The order of the low levels of OHe⁸⁺ at R = 0.6 bohr

Two electrons move in the continuum around fixed nuclei: O and He are a distance R apart, where R = 0.6. In atomic units Ĥ = h₁ + h₂ + 1/r₁₂, with h = −∇²/2 − 8/r_O − 2/r_He. Energies omit the nuclear repulsion, 16/0.6 ≈ 26.667. The point group is C∞v, of whose rotations about the z axis only multiples of 45° are used to sort the states. Levels are numbered 1¹Σ⁺, 2¹Σ⁺, … in each sector. How much of their order can be proved?

Bounds are rounded outwards (lower ones down, upper ones up). Gaps come from the printed numbers.

The states of h below −4.3 are counted by the eigenvalues above 1 of its Birman–Schwinger kernel. Expanding that in 1300 Sturmians, with a bound on the rest, shows that eigenvalue number 15 is at most 0.892, so there are only 14: 6×σ + 3×π + δ. Gaussian orbitals |i⟩ approximate those, and 6×σ + 3×π + δ more allow for correlation. Bounds on their residuals prove h ≥ Σ eᵢ|i⟩⟨i| − 4.3(1 − P), where P projects on all 28. These are the main ones used below, with their radius about the centre of charge, their mean inverse distance from each kind of centre (which shows where they sit) and their e:

orbital | √⟨r²⟩ | ⟨1/r_O⟩ | ⟨1/r_He⟩ | e
1σ | 0.245 | 7.99 | 1.69 | −35.356
2σ | 0.580 | 2.15 | 3.06 | −13.155
1π | 0.638 | 2.11 | 1.43 | −10.721
3σ | 0.789 | 2.10 | 1.02 | −9.995
4σ | 1.0 | 1.30 | 1.53 | −6.119
5σ | 1.3 | 1.01 | 1.18 | −5.643
2π | 1.1 | 1.11 | 1.16 | −5.624

Without repulsion a configuration has its bare energy, the sum of its e. A state with an electron outside P is only known to lie above −35.356 − 4.3 = −39.656, a ceiling on every bound from these orbitals. Bazley's projection restores part of the repulsion: by Cauchy–Schwarz, 1/r₁₂ is at least the operator that is (Q r₁₂ Q)⁻¹ on a set Q of configurations and 0 elsewhere, so that replacement lowers every level. Here Q holds all 784 products, and the true Ĥ in the same space gives upper bounds (5.4 s). Each gap is relative to the level's distance below the one-electron ion at −35.353.

level | leading configuration (uncertified) | its bare energy | lower | upper | gap
1¹Σ⁺ | (1σ)² over 99% | −35.356 − 35.356 = −70.712 | −66.216 | −65.860 | 1.2%
1³Σ⁺ | 1σ 2σ 99% | −35.356 − 13.155 = −48.511 | −46.765 | −46.745 | 0.18%
2¹Σ⁺ | 1σ 2σ 98% | −35.356 − 13.155 = −48.511 | −46.514 | −46.438 | 0.69%
1³Π | 1σ 1π 99% | −35.356 − 10.721 = −46.077 | −44.268 | −44.243 | 0.28%
1¹Π | 1σ 1π 98% | −35.356 − 10.721 = −46.077 | −44.075 | −44.008 | 0.77%
2³Σ⁺ | 1σ 3σ 99% | −35.356 − 9.995 = −45.351 | −43.751 | −43.733 | 0.21%
3¹Σ⁺ | 1σ 3σ 98% | −35.356 − 9.995 = −45.351 | −43.521 | −43.453 | 0.84%
3³Σ⁺ | 1σ 4σ 95% | −35.356 − 6.119 = −41.475 | −40.331 | −40.278 | 1.1%
4¹Σ⁺ | 1σ 4σ 98% | −35.356 − 6.119 = −41.475 | −40.276 | −40.199 | 1.6%
4³Σ⁺ | 1σ 5σ 95% | −35.356 − 5.643 = −40.999 | −40.103 | −40.063 | 0.85%
5¹Σ⁺ | 1σ 5σ 98% | −35.356 − 5.643 = −40.999 | −40.065 | −40.009 | 1.2%
2³Π | 1σ 2π over 99% | −35.356 − 5.624 = −40.980 | −39.961 | −39.900 | 1.3%
2¹Π | 1σ 2π 99% | −35.356 − 5.624 = −40.980 | −39.944 | −39.875 | 1.5%

The same calculation puts every other level at −39.663 or above, so exactly 5·1 + 2·2 + 4·3 + 2·6 = 33 states lie lower, counting each level's spin and spatial degeneracy. The proved order is 1¹Σ⁺ < 1³Σ⁺ < 2¹Σ⁺ < 1³Π < 1¹Π < 2³Σ⁺ < 3¹Σ⁺ < 3³Σ⁺ < 4¹Σ⁺ < {4³Σ⁺, 5¹Σ⁺} < {2³Π, 2¹Π}, with overlapping enclosures in braces.

Separate Temple–Lehmann bounds with correlated Gaussians narrow 1¹Σ⁺ to [−65.8705401, −65.8705068], 1³Σ⁺ to [−46.747500, −46.746849] and 1³Π to [−44.24809, −44.24581].

Where one configuration makes up at least half of both a triplet and a singlet of the same symmetry, the best of these enclosures test Hund's rule. The means are those of the pure configuration in each spin:

configuration | levels | ⟨r₁₂⟩ | ⟨1/r₁₂⟩ | singlet − triplet | lower level
1σ 2σ | 1³Σ⁺, 2¹Σ⁺ | 0.650, 0.618 | 1.80, 2.16 | [0.232849, 0.309500] | triplet
1σ 1π | 1³Π, 1¹Π | 0.636, 0.599 | 1.89, 2.20 | [0.17081, 0.24009] | triplet
1σ 3σ | 2³Σ⁺, 3¹Σ⁺ | 0.718, 0.699 | 1.66, 2.01 | [0.212, 0.298] | triplet
1σ 4σ | 3³Σ⁺, 4¹Σ⁺ | 1.01, 1.00 | 1.23, 1.31 | [0.002, 0.132] | triplet
1σ 5σ | 4³Σ⁺, 5¹Σ⁺ | 1.31, 1.31 | 0.934, 1.00 | [−0.002, 0.094] | undecided
1σ 2π | 2³Π, 2¹Π | 1.10, 1.10 | 1.09, 1.12 | [−0.044, 0.086] | undecided